Two strictly correlated electrons in a dome-shaped dot with a dome-shaped core

In the continuous plane, two electrons have a density ρ that is the sum of a part ∝ (1 − r²/4)³ for r < 2, holding 1.2, and a part ∝ (1 − r²/16) for r < 4, holding 0.8. Pairs at distance d repel with w = exp(−d/5)/d. V is the least mean repulsion of any plan, a joint distribution of the two positions with density ρ.

Bounds on the repulsion are rounded outwards (lower ones down, upper ones up). Gaps come from the printed numbers.

The distance is at most r₁ + r₂, with equality on opposite sides of the centre. Its mean is therefore at most ∫rρ ≈ 1.2·0.8127 + 0.8·(32/15) ≈ 2.682, and as w is falling and convex, V ≥ w(∫rρ) ≥ 0.218. Convexity also makes it best to match small radii with large ones, since swapping partners brings two distances closer together whenever one pair has both larger radii. With N(r) the mean number within r, the optimal plan has N(r₁) = t and N(r₂) = 2 − t, for t uniform in (0, 1). The two radii meet at r = 1.07.

To bound its energy, cut t into K equal slices. Since w is convex, a pair's mean repulsion in a slice is at least w at its mean distance (Jensen), and at most the chord of w there, drawn across all distances that the positions' ranges allow (w at the least, if they are unbounded). For K = 5, with the chords from unrounded radii:
t | inner radius | outer radius | mean distance | repulsion ≥ | ≤
0 to 0.2 | 0 to 0.404 | 2.83 to 4.00 | 0.2659 + 3.254 | 0.1405 | 0.1541
0.2 to 0.4 | 0.404 to 0.589 | 2.16 to 2.83 | 0.50018 + 2.4924 | 0.1836 | 0.1904
0.4 to 0.6 | 0.589 to 0.749 | 1.57 to 2.16 | 0.67041 + 1.8446 | 0.2404 | 0.2494
0.6 to 0.8 | 0.749 to 0.905 | 1.27 to 1.57 | 0.8270 + 1.403 | 0.2870 | 0.2917
0.8 to 1 | 0.905 to 1.07 | 1.07 to 1.27 | 0.98650 + 1.1658 | 0.3021 | 0.3054

Averaging over the slices, with the last upper bound standing for V in gap/V:
K | V ≥ | V ≤ | gap/V | time
1 | 0.218 | 0.479 | 113% | <0.01 s
2 | 0.228 | 0.280 | 22% | <0.01 s
5 | 0.23072 | 0.23820 | 3.2% | 0.01 s
20 | 0.23126 | 0.23175 | 0.21% | 0.02 s
100 | 0.2312973 | 0.2313178 | 0.0089% | 0.09 s
500 | 0.23129873 | 0.23129968 | 0.00041% | 0.4 s

The dual certificate is the Kantorovich potential u, with u′(r) = w′(r + f), where f is the partner's radius, and u(∞) = 0. Then u(r₁) + u(r₂) − w(d) is greatest on the plan, where it equals 0.563, so V = ∫ρu − 0.563. Uncertified values:
r | N(r) | f | w(r + f) | u(r) | u(f)
0.088 | 0.010 | 3.77 | 0.120 | 0.558 | 0.125
0.2 | 0.051 | 3.457 | 0.132 | 0.552 | 0.143
0.35 | 0.153 | 3.00 | 0.153 | 0.542 | 0.174
0.5 | 0.298 | 2.50 | 0.183 | 0.529 | 0.218
0.63 | 0.449 | 2.003 | 0.224 | 0.514 | 0.273
0.75 | 0.601 | 1.565 | 0.272 | 0.496 | 0.339
0.87 | 0.755 | 1.322 | 0.294 | 0.474 | 0.384
0.99 | 0.905 | 1.16 | 0.303 | 0.450 | 0.416
1.1 | 1.032 | 1.043 | 0.304 | 0.428 | 0.439
1.4 | 1.303 | 0.825 | 0.288 | 0.369 | 0.482
2.2 | 1.611 | 0.580 | 0.206 | 0.249 | 0.520
3 | 1.847 | 0.351 | 0.153 | 0.174 | 0.542